A few dressed operators in place of all of T1 and T2: 5 electrons in 6 orbitals of MgS⁻ at 3.60 Å

MgS⁻, with its nuclei 3.60 Å apart along z. We keep 5 electrons in 6 localized ROHF/cc-pVTZ orbitals of the doublet, and freeze the other 24. Filled in the mean field: 1 = s(Mg), 2 = py(S). Half filled: 3 = pz(S). Empty: 4 = px(Mg), 5 = py(Mg), 6 = pz(Mg).

H = Σ h_pq E_pq + ½ Σ (pq|rs)(E_pq E_rs − δ_qr E_ps), where E_pq = a_p†a_q + b_p†b_q, and a and b annihilate up and down electrons. Our bounds are for this finite model, defined by these rounded integrals, with h_pq = h_qp, (pq|rs) = (qp|rs) = (rs|pq) and all others zero. All energies are in millihartree.
h11 = −798, h22 = −1180, h33 = −1201, h44 = −660, h55 = −659, h66 = −723, h13 = 70, h16 = −84, h25 = 43, h36 = −63
(11|11) = 272, (11|22) = 133, (11|33) = 144, (11|44) = 250, (11|55) = 250, (11|66) = 245, (22|22) = 430, (22|33) = 385, (22|44) = 137, (22|55) = 139, (22|66) = 176, (33|33) = 435, (33|44) = 146, (33|55) = 146, (33|66) = 193, (44|44) = 254, (44|55) = 225, (44|66) = 225, (55|55) = 254, (55|66) = 225, (66|66) = 255
(12|12) = 1, (13|13) = 6, (14|14) = 55, (15|15) = 55, (16|16) = 48, (23|23) = 23, (25|25) = 5, (26|26) = 3, (34|34) = 1, (35|35) = 1, (36|36) = 20, (45|45) = 14, (46|46) = 16, (56|56) = 16
(11|13) = 11, (11|16) = −3, (11|25) = 8, (11|36) = −22, (22|13) = −26, (22|16) = 27, (22|25) = −31, (22|36) = 50, (33|13) = −31, (33|16) = 30, (33|25) = −25, (33|36) = 57, (44|13) = 8, (44|16) = 9, (44|25) = 7, (44|36) = −17, (55|13) = 8, (55|16) = 9, (55|25) = 8, (55|36) = −17, (66|13) = −2, (66|16) = 18, (66|25) = 4, (66|36) = −16
(12|15) = 4, (12|23) = −2, (12|56) = 2, (13|16) = −12, (13|25) = 2, (13|36) = −5, (14|34) = 5, (14|46) = 8, (15|23) = −2, (15|26) = 3, (15|35) = 5, (15|56) = 8, (16|25) = 1, (16|36) = 1, (23|26) = 4, (23|35) = −2, (23|56) = −3, (24|45) = 1, (25|36) = −8, (26|35) = −1, (26|56) = 2, (34|46) = −2, (35|56) = −2

Can we bound the energy E of the lowest doublet to within 0.5 with a few well-chosen sums of cubic operators? The variational 2-RDM (two-electron reduced density matrix) lower bound, or bootstrap, is a semidefinite program. Its unknowns are the one- and two-body moments (expectation values), and it minimizes ⟨H⟩ under conditions that the true state meets. The moments that it finds, the minimizer, need not be those of any state. They can be taken real, and averaged over spin rotations and the changes of orbitals' signs that leave H unchanged. For an open shell, averaging over rotations makes the program smaller but the bound weaker. We start with the sum rules ⟨N⟩ = 5, ⟨E_pq N⟩ = 5⟨E_pq⟩ and ⟨S²⟩ = ¾, and with ⟨O†O⟩ ≥ 0 for every O that removes two electrons (the P condition), adds two (Q) or moves one (G). The three-index conditions T1 and T2 are large, so we impose them only on a few chosen operators, such as eigenvectors of their matrices at the current minimizer. Each can give a separate inequality, or a row of a small matrix, which covers their combinations too. At each step we try further conditions, shortlist them by their results, and from that list keep the cheapest that meets the target, or else the cheapest that gains at least nine tenths as much as the best.

For orbital 1, say, α1 = a1†a1, β1 = b1†b1, α1′ = 1 − α1, n1 = E11, m1 = 2 − n1, q1 = n1 − 1, S1 is its spin, and s1 and d1 project on single and double occupation. A configuration lists the number of electrons in each orbital. The upper bound comes from a trial state, here the lowest doublet eigenvector, at −2921.56. Its main configurations, with their weights rounded down, are 212000 92.4%, 012020 2.6%, 012200 2.6%, 012002 0.92%, 211001 0.62%, 210002 0.13%. Numbers are computed in floating point unless they are called proved. Proved bounds are rounded outwards. Unproved energies and gains can be off by 1 in their last digit, as we round them so that they add up. Working uses the printed numbers, an expectation value given without working uses the unrounded moments, and a 0 may be a small number rounded.

Step 1. P, Q and G give −2929.82, which leaves a gap of 8.26. We show a few of the moments, rounded, in units of 10⁻⁴. We mostly pick ones that differ a lot from the trial state's, or that a test below depends on.
moment | meaning | trial state | minimizer
d6 | pz(Mg) doubly occupied | 109 | 277
m3 | holes in pz(S) | 130 | 4751
q2 | excess electrons in py(S) | −4 | 4198
s2 | py(S) singly occupied | 9983 | 5755
S3·S6 | spin correlation of pz(S) and pz(Mg) | −42 | −340
E63 | an electron from pz(S) to pz(Mg) | −1027 | −1048
E61² | a pair from s(Mg) to pz(Mg) | −1856 | −2715
Against the trial state, the minimizer changes the terms of H that move no electrons by +11.1. Among the others, it saves most on moving an electron from pz(S) to pz(Mg) (−5.3), then a pair from s(Mg) to pz(Mg) (−4.1), then two electrons from py(S) and pz(S) to py(Mg) and pz(Mg) (−2.6).

Erdahl's T1 condition is ⟨O†O + OO†⟩ ≥ 0 for any sum O of products of three annihilators. The three-body terms cancel. T2 is like T1, but for products of a creator followed by two annihilators.
We count one eigenvector for each spin multiplet, and mark the quartets with a star. T1's lowest eigenvalues are −215, −152, −139, −91, −79*, −70, −60, −47, −47, −36, −22*, −17. T2's lowest eigenvalues are −266, −256, −219, −199, −197, −196*, −195*, −172, −171, −169, −166, −156. The lowest eigenvector of T2 begins 0.38 a1†b5a1 + 0.37 b1†b5b1 − 0.31 b2†b5b2 − 0.30 a2†b5a2 − 0.28 a5†b4a4. These terms carry 55% of its weight, and on their own give ⟨O†O + OO†⟩ = 1189, so the small terms are what makes it negative.

To find the numbered tests, we scan thousands of simple three-index inequalities at the minimizer, and pick a few that it breaks, favouring short ones with a large estimated gain.

(1) This tests a diagonal element of T2 on pz(S) and pz(Mg), with u = b6†a3a6, writing (u,v) for ⟨u†v + vu†⟩.
(u,u) = ⟨α3α6β6′ + α3′α6′β6⟩ = ⟨α6 − α3′α6 + α3′β6 − α6β6⟩ = 357 − 334 + 107 − 277 = −147, which is impossible. The trial state gives 7.5.

T2′ extends T2 by letting each of its two squares add its own single annihilators, on any of the same orbitals, to O. Three sets in braces give the orbitals for each of O's three factors. Eigenvectors halfway to the trial state are taken at the mean of its moments and the minimizer's.
A condition's cost is its number of Lagrange multipliers: one for an equation or inequality, and r(r + 1)/2 for each spin block with r rows, which makes 2034 for P, Q and G. Its gain is the rise in the bound when we add it and solve again.
To search for good orbitals for a type of condition, we estimate the gains of many choices, solve with up to three of the most promising, and list the best. Other candidates may just take the orbitals of a numbered test. In all we solve with 12 conditions, and list 11.
condition | cost | gain
lowest T1 eigenvector | 1 | 0.83
lowest T2 eigenvector | 1 | 0.90
(1) alone | 1 | 0.67
10 lowest T1 eigenvectors as separate inequalities | 10 | 1.07
10 lowest T2 eigenvectors as separate inequalities | 10 | 1.92
8 lowest T1 eigenvectors halfway to the trial state as one matrix | 29 | 2.09
10 lowest T2 eigenvectors as one matrix | 39 | 2.02
10 lowest T2 eigenvectors halfway to the trial state as one matrix | 39 | 3.01
10 lowest T1 eigenvectors as one matrix | 46 | 1.90
T2′ on the commutators [H, a_p] | 171 | 1.46
T2 on {2,5,6}†{2,3}{5,6} | 378 | 1.37
We keep the 10 lowest T2 eigenvectors halfway to the trial state as one matrix, and the gap falls to 5.25.

Step 2.
moment | meaning | trial state | minimizer
d4 | px(Mg) doubly occupied | 281 | 307
m3 | holes in pz(S) | 130 | 3649
s2 | py(S) singly occupied | 9983 | 6725
S3·S4 | spin correlation of pz(S) and px(Mg) | 0 | 112
E63 | an electron from pz(S) to pz(Mg) | −1027 | −1006

T1's lowest eigenvalues are −110, −108, −74, −37, −15, −14*, −13, −1.6. T2's lowest eigenvalues are −203, −152, −142, −140, −137, −135, −119, −113, −111*, −97, −88*, −77. The lowest eigenvector of T2 begins 0.67 a1†b1a1 − 0.30 a1†b3a3 + 0.30 b3†b3b1 + 0.30 a3†a3b1 + 0.21 a4†a4b1. These terms carry 76% of its weight, and on their own give ⟨O†O + OO†⟩ = 481.

(2) This tests a diagonal element of T2 on pz(S) and px(Mg), with u = b4†b3a4.
(u,u) = ⟨β3α4β4′ + β3′α4′β4⟩ = ⟨α4 − β3′α4 + β3′β4 − α4β4⟩ = 315 − 200 + 125 − 307 = −67, which is impossible. The trial state gives 0.

We solve with 12 conditions, and list 10.
condition | cost | gain
lowest T1 eigenvector | 1 | 0.08
lowest T2 eigenvector | 1 | 0.20
(2) alone | 1 | 0.05
3 lowest T1 eigenvectors halfway to the trial state as one matrix | 6 | 0.46
8 lowest T1 eigenvectors as separate inequalities | 8 | 0.41
10 lowest T2 eigenvectors as separate inequalities | 10 | 0.47
8 lowest T1 eigenvectors as one matrix | 29 | 0.50
10 lowest T2 eigenvectors as one matrix | 46 | 0.53
T2 on {4,6}†{4,6}{3,4,6} | 157 | 0.13
10 lowest T2 eigenvectors in one matrix with those kept | 159 | 0.95
We keep the 10 lowest T2 eigenvectors in one matrix with those kept, and the gap falls to 4.30.

Step 3.
moment | meaning | trial state | minimizer
m3 | holes in pz(S) | 130 | 4586
s2 | py(S) singly occupied | 9983 | 5748
m3n6 | holes in pz(S) times electrons in pz(Mg) | 133 | 627
E63 | an electron from pz(S) to pz(Mg) | −1027 | −881
E64² | a pair from px(Mg) to pz(Mg) | 325 | 388

T1's lowest eigenvalues are −58, −19, −1.2. T2's lowest eigenvalues are −70, −68, −63, −50*, −49, −46, −44*, −42, −38, −35, −34, −34*. The lowest eigenvector of T2 begins 0.47 a1†a6b1 + 0.41 b1†b6b1 − 0.29 a1†a3b1 + 0.26 a6†b6a6 − 0.23 a6†b6a3. These terms carry 59% of its weight, and on their own give ⟨O†O + OO†⟩ = 1648.

(3) This tests the amplitude for moving a pair from px(Mg) to pz(Mg) with the T2 operators u = b4†a3a6, v = b6†a3a4 and w = b6†a4a6.
(u,u) = ⟨α3β4′α6 + α3′β4α6′⟩ = ⟨α6 + α3′β4 − α3′α6 − β4α6⟩ = 258 + 16 − 193 − 3 = 78
(v,v) = ⟨α3α4β6′ + α3′α4′β6⟩ = ⟨α4 − α3′α4 + α3′β6 − α4β6⟩ = 296 − 15 + 120 − 3 = 398
(w,w) = ⟨α4α6β6′ + α4′α6′β6⟩ = ⟨β6 + α4α6 − α4β6 − α6β6⟩ = 258 + 4 − 3 − 181 = 78
(u,v) = ⟨−a6†b6†b4a4⟩ = −194
(u,w) = ⟨−a4†b4†b6a3⟩ = 3
(v,w) = ⟨−a6†a3α4 + a6†a3β6⟩ = −(−30) + 56 = 86
For O = 2u + v − w, (O,O) = 4(78) + 398 + 78 + 4(−194) − 4(3) − 2(86) = −172, which is impossible. The trial state gives 66. Mixing in 172/238 ≈ 72% of the trial state would repair it, so alone it can close at most that much of the gap.

condition | cost | gain
lowest T1 eigenvector | 1 | 0.11
lowest T2 eigenvector | 1 | 0.24
(3) alone | 1 | 0.04
3 lowest T1 eigenvectors as separate inequalities | 3 | 0.11
3 lowest T1 eigenvectors as one matrix | 6 | 0.11
10 lowest T2 eigenvectors as separate inequalities | 10 | 0.43
10 lowest T2 eigenvectors as one matrix | 39 | 0.82
10 lowest T2 eigenvectors in one matrix with those kept | 340 | 1.16
T2 on {1,3,6}†{1,6}{1,3,6} | 345 | 0.11
We keep the 10 lowest T2 eigenvectors in one matrix with those kept, and the gap falls to 3.14.

Step 4.
moment | meaning | trial state | minimizer
m3 | holes in pz(S) | 130 | 4594
q2 | excess electrons in py(S) | −4 | 4301
s2 | py(S) singly occupied | 9983 | 5646
E63 | an electron from pz(S) to pz(Mg) | −1027 | −747
E61² | a pair from s(Mg) to pz(Mg) | −1856 | −2076
Against the trial state, the minimizer changes the terms of H that move no electrons by +2.9. Among the others, it saves most on moving an electron from pz(S) to pz(Mg) (−1.7), then a pair from s(Mg) to pz(Mg) (−1.1), then an electron from s(Mg) to pz(Mg) (−1.0).

T1's lowest eigenvalues are −5.6, −1.5. T2's lowest eigenvalues are −50, −50, −36, −32, −31, −25*, −22*, −22, −21, −20, −20, −16.

condition | cost | gain
lowest T1 eigenvector | 1 | 0.01
2 lowest T1 eigenvectors as separate inequalities | 2 | 0.01
2 lowest T1 eigenvectors as one matrix | 3 | 0.01
10 lowest T2 eigenvectors as separate inequalities | 10 | 0.14
20 lowest T2 eigenvectors as separate inequalities | 20 | 0.14
10 lowest T2 eigenvectors as one matrix | 39 | 0.26
10 lowest T2 eigenvectors in one matrix with those kept | 589 | 0.51
We keep the 10 lowest T2 eigenvectors in one matrix with those kept, and the gap falls to 2.63.

Step 5.
moment | meaning | trial state | minimizer
d6 | pz(Mg) doubly occupied | 109 | 141
q2 | excess electrons in py(S) | −4 | 4465
s2 | py(S) singly occupied | 9983 | 5475
S3·S6 | spin correlation of pz(S) and pz(Mg) | −42 | −130
E63 | an electron from pz(S) to pz(Mg) | −1027 | −815

T1's lowest eigenvalues are −2.3, −0.7. T2's lowest eigenvalues are −36, −25, −24*, −21, −20, −15, −14*, −14, −12, −11, −11, −9.0*. The lowest eigenvector of T2 begins 0.53 a1†b1a1 − 0.36 a1†a3b1 − 0.34 a1†a6b1 + 0.22 a1†b6a1 + 0.21 a1†b3a1. These terms carry 62% of its weight, and on their own give ⟨O†O + OO†⟩ = 3452.

(4) This tests the amplitude for moving an electron from pz(S) to pz(Mg) with the T2 operators u = b6†a3a6, v = b1†a1a3 and w = b2†a2a6.
(u,u) = ⟨α3α6β6′ + α3′α6′β6⟩ = ⟨α6 − α3′α6 + α3′β6 − α6β6⟩ = 231 − 157 + 71 − 141 = 4
(v,v) = ⟨α1β1′α3 + α1′β1α3′⟩ = ⟨β1′ − α1′β1′ + α1′α3′ − β1′α3′⟩ = 745 − 667 + 172 − 196 = 54
(w,w) = ⟨α2β2′α6 + α2′β2α6′⟩ = ⟨β2 − α2β2 + α2α6 − β2α6⟩ = 7232 − 4495 + 187 − 219 = 2705
(u,v) = ⟨a1†b6†b1a6⟩ = −7
(u,w) = ⟨−a2†b6†b2a3⟩ = 176
(v,w) = 0
For O = 16u + 2v − w, (O,O) = 256(4) + 4(54) + 2705 + 64(−7) − 32(176) − 4(0) = −2135, which is impossible. The trial state gives 2532.

condition | cost | gain
lowest T1 eigenvector | 1 | 0.00
2 lowest T1 eigenvectors as separate inequalities | 2 | 0.00
2 lowest T1 eigenvectors as one matrix | 3 | 0.00
(4) with any coefficients | 6 | 0.01
10 lowest T2 eigenvectors as separate inequalities | 10 | 0.10
20 lowest T2 eigenvectors as separate inequalities | 20 | 0.10
10 lowest T2 eigenvectors as one matrix | 39 | 0.10
T2 on {4}†{1,4,5}{2,3,4} | 189 | 0.01
10 lowest T2 eigenvectors in one matrix with those kept | 906 | 0.31
We keep the 10 lowest T2 eigenvectors in one matrix with those kept, and the gap falls to 2.32.

Step 6.
moment | meaning | trial state | minimizer
m3 | holes in pz(S) | 130 | 4619
q2 | excess electrons in py(S) | −4 | 4356
s2 | py(S) singly occupied | 9983 | 5590
E63 | an electron from pz(S) to pz(Mg) | −1027 | −665
E61² | a pair from s(Mg) to pz(Mg) | −1856 | −2159

T1 has hardly any negative eigenvalue. T2's lowest eigenvalues are −14, −14, −12, −9.2, −8.7, −6.8, −6.4*, −5.9*, −5.5, −5.3, −4.2*, −1.0. The lowest eigenvector of T2 begins 0.46 a5†b5a2 − 0.37 a6†b6a2 + 0.26 b5†b5b2 + 0.24 a5†b6a1 + 0.21 a5†b6a3. These terms carry 52% of its weight, and on their own give ⟨O†O + OO†⟩ = 93.

condition | cost | gain
10 lowest T2 eigenvectors as separate inequalities | 10 | 0.03
6 lowest T2 eigenvectors halfway to the trial state as one matrix | 13 | 0.02
10 lowest T2 eigenvectors as one matrix | 39 | 0.08
10 lowest T2 eigenvectors in one matrix with those kept | 1291 | 0.20
We keep the 10 lowest T2 eigenvectors in one matrix with those kept, and the gap falls to 2.12.

We stop here, at our limit of six steps.

These six additions cost 3324, and fall short of the target. Leaving out each addition in turn would lose 0.00, 0.00, 0.00, 0.00, 0.00 and 0.20. For comparison, P, Q and G would leave 5.84 with all of T1 at a cost of 2695, or 0.79 with all of T2′ at a cost of 30201.

For the member of the multiplet with Sz = S, which S₊ annihilates, instead of the average over rotations, P, Q and G alone would cost 5772 and leave an energy gap of 5.43.

For the conditions that we kept, the Lagrange multipliers write H as a constant plus terms with nonnegative expectation values (a sum-of-squares certificate, too long to print). Rounding them and the trial state, checking in exact arithmetic and rounding the result outwards proves −2923.69 ≤ E ≤ −2921.56.
Evaluating the certificate in the trial state shows where the remaining gap is, rounded so as to add up: 0.23 in P, 0.24 in Q, 0.29 in G and 1.36 in step 6's addition. The other conditions have under 0.01 each.